Raising a lower bound with batches of operators: one N–N σ bond and two lone pairs of methylhydrazine with its N2–N3 bond stretched to 2.00 Å

Methylhydrazine (CH₆N₂, SMILES CNN, with its heavy atoms numbered from the left), with its N2–N3 bond stretched from 1.42 to 2.00 Å. We keep 6 electrons in 4 atom-centred combinations of RHF/cc-pVDZ orbitals, and freeze the other 20. They are 1 = sp(N2), 2 = sp(N3), 3 = p(N2→N3), 4 = sp(N3→N2).

Let a_p and b_p remove an up and a down electron from orbital p, and E_pq = a_p†a_q + b_p†b_q. Then H = Σ h_pq E_pq + ½ Σ (pq|rs) (E_pq E_rs − δ_qr E_ps) is defined by these rounded integrals, with h_pq = h_qp and (pq|rs) = (qp|rs) = (rs|pq). Any others are set to zero. That can drop small repulsion integrals, apart from their mean field, which we add to h. With that and the rounding, this H is only a model of the active space. Energies are in millihartree.
h11 = −2596, h22 = −2596, h33 = −2560, h44 = −2566, h12 = −5, h13 = −168, h14 = −29, h23 = −24, h24 = −170, h34 = −90
(11|11) = 759, (11|22) = 243, (11|33) = 625, (11|44) = 285, (22|22) = 753, (22|33) = 282, (22|44) = 611, (33|33) = 742, (33|44) = 348, (44|44) = 721
(13|13) = 63, (14|14) = 2, (23|23) = 2, (24|24) = 61, (34|34) = 10
(11|12) = −3, (11|13) = 11, (11|14) = 5, (11|23) = −7, (11|24) = 24, (11|34) = −20, (22|12) = −2, (22|13) = 24, (22|14) = −7, (22|23) = 4, (22|24) = 14, (22|34) = −18, (33|12) = −2, (33|13) = 35, (33|14) = 2, (33|23) = −9, (33|24) = 31, (33|34) = −15, (44|13) = 32, (44|14) = −8, (44|23) = 2, (44|24) = 36, (44|34) = −12
(13|14) = −4, (13|24) = 5, (13|34) = 4, (23|24) = −4, (24|34) = 3

E₀ is the lowest energy of this finite-basis H for N↑ = 3 up and N↓ = 3 down electrons. Write u_p = a_p†a_p and d_p = b_p†b_p for the occupations. ⟨H⟩ is linear in the moments, the expectation values of normal-ordered products, which make up the reduced density matrices (RDMs). As H is real, we can take the state to be real, so that a product and its adjoint have the same moment. We also average every state over exchanging up and down, so that ⟨d1⟩ = ⟨u1⟩ and so on. Minimizing ⟨H⟩ over all values of the moments that meet a chosen set of necessary conditions is a semidefinite program, and gives a lower bound (the variational 2-RDM method, or bootstrap).

The N-representability conditions that we impose are:
- Sum rules: ⟨(N↑ − 3)X⟩ = ⟨(N↓ − 3)X⟩ = 0, where X is 1, a_p†a_q or b_p†b_q.
- Box bounds: a product of occupations has a moment between 0 and 1, and any other moment is within ±0.5.
- ⟨A†A⟩ ≥ 0 for each single operator A that is a product of one or two creators or annihilators.
- The square O†O has ⟨O†O⟩ ≥ 0 for every real combination O of the operators in a chosen basis, so that their moment matrix ⟨A†B⟩ is positive semidefinite. It has a block for each way of changing N↑ and N↓, up to exchanging them: a†a (with b†b and 1), a†b, aa, ba, a†a†, a†b†, a and a†. Complete blocks give the P (pair), Q (hole pair) and G (particle–hole) conditions. With only two holes, Q alone would already be exact.

This H is small enough to diagonalize, so we do that first. To make a trial state, we take the main kets of the exact lowest state, and optimize and round their amplitudes. This trial state, which we don't normalize, gives an upper bound. In its kets, pq creates the singlet pair a_p†b_q† + a_q†b_p†, and pp creates a_p†b_p†.
ψ = 100|11 22 34⟩ + 61|11 22 44⟩ + 55|11 22 33⟩ − 6|11 23 44⟩ − 5|11 33 44⟩ − 5|14 22 33⟩ − 5|22 33 44⟩ − 2|13 22 44⟩
Its energy is U ≈ −9395.330, and its correlation energy, counted from the determinant of its most occupied natural orbitals, is 54. The orbitals hold 2.00, 2.00, 0.98 and 1.03 electrons, each rounded separately. By the gap we mean U minus the lower bound, and by a gain or loss a rise or fall of the lower bound. We also solve with complete blocks beforehand, and use that bound and E₀ to judge our progress and decide when to stop.

We start with these operators in the basis:
Complete blocks: a†a
The bound is then −9408.34.

For a large molecule, one solve for each operator is too slow, so here we add batches of up to 5. A candidate is an operator or small group that would give its block a negative eigenvalue at the minimizer, and its square is that of the lowest eigenvector. In each round we shortlist up to 80 candidates, by cheap estimates that use ψ. Choices are made before rounding, and ties or very near ties are broken arbitrarily. Gains, losses and computed bounds follow from the rounded gaps, so a very small gain or loss shows as zero. Moments, matrix entries, weights and other diagnostics are each rounded from unrounded values, so they can disagree in the last digits, or show as zero when small. Numbers are computed in floating point unless they are called proved. Proved bounds are rounded outwards, and the windows between them come from the printed numbers, as do percentages. By the minimizer we mean the optimal moments, taken near their analytic centre if they aren't unique.

If a square averages to −v at the minimizer, forcing it up to zero should raise the bound by about kv²/2, where k is its stiffness. A new operator often gains more than that, since it allows other squares too. One extra solve gives the stiffness of every square: 1/k = gᵀ(∇²Φ)⁻¹g, where g is the gradient of that average with respect to the independent moments, and Φ = −μ Σ log det is the interior-point solver's barrier, summed over the blocks and scalar inequalities, at the central path's point with μ = gap/200.

Candidates can overlap, if they push the minimizer the same way. With C_ij = g_iᵀ(∇²Φ)⁻¹g_j, the overlap of two is C_ij/√(C_ii C_jj), and a batch's joint estimate is the maximum of w·v − wᵀCw/2 over weights w ≥ 0. We fill batches in several ways: by violation per operator, by estimate per operator, by whatever adds most to the joint estimate per operator, and by estimate within each of the two most promising blocks, if that gives a full batch that is new. We then solve again for each batch and keep the best. The gains of single candidates and pairs are shown only for comparison, and the pairs are mostly those with the lowest and highest overlaps.

The dual solution is a certificate: it writes ⟨H⟩ as the bound plus nonnegative terms, such as weighted squares. A term's slack is its value in ψ, so the slacks add up to the gap and show where the bound, or ψ, falls short. In a tight certificate, an operator's square can therefore have a large weight only if the operator nearly annihilates ψ. A certificate's split into squares isn't unique, so squares that we quote in different places can come from different splits.

Round 1. The gap is 13.01.
Terms with most slack, taking at most one from each block: the square of a3†a4 + b3†b4 − 0.97 u1 − 0.97 d1 + … with weight 10 has 5.0.
The off-diagonal moments that lower the minimizer's energy most, relative to ψ, are ⟨a1†b1†b3a3⟩ = −0.06 (−0.01 in ψ; coefficient 126 in ⟨H⟩, counting every term with this moment), ⟨a2†b2†b4a4⟩ = −0.06 (−0.01 in ψ; coefficient 122 in ⟨H⟩), ⟨a3†b3†b4a4⟩ = −0.05 (0.12 in ψ; coefficient 20 in ⟨H⟩) and ⟨a3†b4†b3a4⟩ = 0.22 (0.37 in ψ; coefficient 20 in ⟨H⟩).
The candidates in any of the batches:
add | lowest eigenvector of the enlarged matrix | eigenvalue −v | eigenvector's square in ψ | k | kv²/2 | gain
a3†b3, a3†b4, a4†b3, a4†b4 | 0.6 a4†b3 − 0.6 a3†b4 + 0.3 a3†b3 − 0.3 a4†b4 | −0.15 | 0.002 | 1600 | 18 | 5.00
The batches:
filled by | candidates | sum of estimates | joint estimate | gain
most violated | a3†b3, a3†b4, a4†b3, a4†b4 | 18 | 18 | 5.00
highest estimates | a3†b3, a3†b4, a4†b3, a4†b4 | 18 | 18 | 5.00
best joint estimate | a3†b3, a3†b4, a4†b3, a4†b4 | 18 | 18 | 5.00
We keep a3†b3, a3†b4, a4†b3 and a4†b4.

Round 2. The gap is 8.01.
Terms with most slack: the square of a1†a3 + b1†b3 + 0.53 a2†a4 − 0.61 + … with weight 109 has 2.5.
The candidates in any of the batches:
add | eigenvector | −v | in ψ | k | kv²/2 | gain
a4†b1 | 0.7 a4†b3 − 0.5 a4†b4 − 0.4 a3†b4 − 0.05 a4†b1 + … | −0.00094 | 0.00040 | 80000 | 0.04 | 0.05
a1†a2†, a1†a4† | 0.7 a1†a2† − 0.7 a1†a4† | −0.0036 | 0 | 57000 | 0.37 | 0.39
a1†b1†, a2†b2†, a4†b4† | 0.6 a1†b1† + 0.6 a2†b2† + 0.5 a4†b4† | −0.052 | 0.015 | 940 | 1.3 | 4.61
a1†b1†, a3†b3† | 0.9 a1†b1† + 0.4 a3†b3† | −0.029 | 0.014 | 5600 | 2.4 | 4.07
a2†b2†, a4†b4† | 0.9 a2†b2† + 0.4 a4†b4† | −0.027 | 0.013 | 5400 | 2.0 | 3.46
Some pairs of them:
one | other | overlap | gain from both
a4†b1 | a1†b1†, a3†b3† | −0.06 | 4.14
a1†a2†, a1†a4† | a1†b1†, a3†b3† | 0.28 | 4.16
a1†b1†, a3†b3† | a2†b2†, a4†b4† | 0.22 | 7.32
The batches:
filled by | candidates | sum of estimates | joint estimate | gain
most violated | a1†b1†, a2†b2†, a4†b4†; a1†a2†, a1†a4† | 1.67 | 1.5 | 4.84
highest estimates | a1†b1†, a3†b3†; a2†b2†, a4†b4†; a4†b1 | 4.44 | 3.5 | 7.39
best joint estimate | a1†b1†, a3†b3†; a2†b2†, a4†b4†; a4†b1 | 4.44 | 3.5 | 7.39
We keep a4†b1, a1†b1†, a2†b2†, a3†b3† and a4†b4†.

Round 3. The gap is 0.616.
Terms with most slack: the square of a2†a4 + b2†b4 + 0.73 a1†a3 + 0.73 b1†b3 + … with weight 55 has 0.19; the square of a1†b3† with weight 282 has 0.042; the square of a1†b1† + 0.29 a2†b2† + 0.1 a3†b3† + 0.03 a4†b4† with weight 599 has 0.039.
The candidates in any of the batches:
add | eigenvector | −v | in ψ | k | kv²/2 | gain
a1†b1, a1†b4 | 0.6 a1†b4 − 0.6 a1†b1 − 0.5 a4†b3 − 0.2 a3†b3 + … | −0.00081 | 0.00011 | 61000 | 0.020 | 0.034
a2†b2 | 0.8 a4†b3 + 0.4 a2†b2 + 0.3 a3†b3 − 0.3 a4†b4 + … | −0.00026 | 0.000090 | 340000 | 0.011 | 0.016
a3†b2 | 0.7 a4†b3 − 0.5 a3†b4 − 0.4 a4†b4 + 0.04 a3†b2 + … | −0.00056 | 0.000034 | 260000 | 0.041 | 0.028
a4†b2 | 0.8 a4†b3 − 0.4 a3†b4 + 0.4 a3†b3 − 0.04 a4†b2 + … | −0.00065 | 0.00011 | 400000 | 0.085 | 0.036
a1†a2†, a1†a3†, a2†a4† | 0.6 a1†a2† − 0.6 a1†a3† + 0.5 a2†a4† | −0.00085 | 0 | 220000 | 0.079 | 0.074
a1†a4†, a3†a4† | 0.7 a1†a4† + 0.7 a3†a4† | −0.00042 | 0 | 300000 | 0.026 | 0.036
a1†b2†, a3†b4† | 0.6 a1†b2† + 0.5 a3†b4† + 0.4 a4†b4† + 0.4 a3†b3† + … | −0.0045 | 0.00001 | 5700 | 0.058 | 0.127
a1†b3† | 0.8 a1†b3† − 0.5 a1†b1† + 0.4 a2†b2† − 0.05 a3†b3† + … | −0.00077 | 0.000048 | 170000 | 0.050 | 0.149
a2†b1†, a4†b3† | 0.6 a2†b1† + 0.5 a4†b3† + 0.4 a4†b4† + 0.4 a3†b3† + … | −0.0045 | 0.00001 | 5700 | 0.058 | 0.127
a2†b4† | 0.8 a2†b4† + 0.4 a1†b1† − 0.4 a2†b2† − 0.2 a4†b4† + … | −0.00038 | 0.000088 | 220000 | 0.016 | 0.073
a3†b1† | 0.8 a3†b1† − 0.5 a1†b1† + 0.4 a2†b2† − 0.05 a3†b3† + … | −0.00077 | 0.000048 | 170000 | 0.050 | 0.149
a3†b4† | 0.5 a1†b1† + 0.5 a4†b4† + 0.5 a3†b4† + 0.4 a3†b3† + … | −0.0022 | 0.00001 | 14000 | 0.034 | 0.122
Some pairs of them:
one | other | overlap | gain from both
a1†b2†, a3†b4† | a1†b3† | 0.18 | 0.286
a1†b2†, a3†b4† | a2†b1†, a4†b3† | 1.00 | 0.138
a1†b3† | a2†b4† | −0.35 | 0.237
a1†b3† | a3†b1† | 1.00 | 0.154
The batches:
filled by | candidates | sum of estimates | joint estimate | gain
most violated | a1†b2†, a3†b4†; a2†b1†, a4†b3†; a1†b3† | 0.166 | 0.093 | 0.325
highest estimates | a4†b2; a1†b3†; a3†b1†; a3†b2; a3†b4† | 0.260 | 0.15 | 0.278
best joint estimate | a4†b2; a1†b3†; a2†b4†; a1†b2†, a3†b4† | 0.209 | 0.22 | 0.401
block a†a† only | a1†a2†, a1†a3†, a2†a4†; a1†a4†, a3†a4† | 0.105 | 0.14 | 0.153
block a†b only | a4†b2; a3†b2; a2†b2; a1†b1, a1†b4 | 0.157 | 0.11 | 0.091
We keep a4†b2, a1†b2†, a1†b3†, a2†b4† and a3†b4†.

With 14 operators added, the bound is −9395.545 and the gap is 0.215. We stop here, because little is left to gain in this way.

To judge what completing one block would gain, we can add up kv²/2 over the negative eigenvectors that it would have at the last minimizer:
block | lowest eigenvalue | Σ kv²/2 | gain
a†b | −0.00019 | 0.010 | 0.026
aa | 0.0018 | 0 | 0.000
ba | 0.0005 | 0 | 0.000
a†a† | −0.0012 | 0.014 | 0.033
a†b† | −0.00082 | 0.036 | 0.033
Completing every block, which gives all of P, Q and G, would leave a gap of 0.182. Adding the T1 and T2 conditions as well, ⟨O†O + OO†⟩ ≥ 0 for every cubic O, would leave 0.182.

The sum-of-squares certificate for the conditions that we chose, rounded to rational numbers and verified in exact arithmetic, proves E₀ ≥ −9395.546. These are some of its main squares:
weight | operator | slack
170 | u3 − 0.84 d4 + 0.53 a4†a3 − 0.44 b3†b4 + … | 0.017
158 | u4 − 0.87 d3 + 0.49 a3†a4 − 0.36 b4†b3 + … | 0.017
109 | a3†b4† + 0.92 a4†b4† + 0.81 a3†b3† | <0.0001
99 | b1†b3 + 0.64 a1†a3 + 0.32 b4†b3 − 0.25 d1 + … | 0.010
55 | a1†a3 − 0.71 b4†b3 − 0.66 u1 + 0.51 a4†a3 + … | 0.007
45 | a1†a4 + 0.61 d3 + 0.43 d1 − 0.82 + … | 0.008
To see why u3 and d4 go together, note that u3|11 22 34⟩ = d4|11 22 34⟩. So this ket of ψ is annihilated by u3 − d4. Its square averages to 0.25 in ψ, against 0.49 for u3 alone.
Note that d3|11 22 34⟩ = u4|11 22 34⟩. So this ket of ψ is annihilated by d3 − u4. Its square averages to 0.25 in ψ, against 0.49 for d3 alone.
Note that a4†b4†|11 22 33⟩ = −a3†b4†|11 22 34⟩. These kets have amplitudes 55 and 100 in ψ, so they cancel in a4†b4† + 0.55 a3†b4†. Its square averages to 0 in ψ, against 0.11 for a4†b4† alone.

With the trial state, we have proved −9395.546 ≤ E₀ ≤ −9395.330, a window of 0.216, or 0.40% of ψ's correlation energy. Our earlier diagonalization gave E₀ ≈ −9395.513, so the lower bound is off by 0.033 and the upper by 0.183.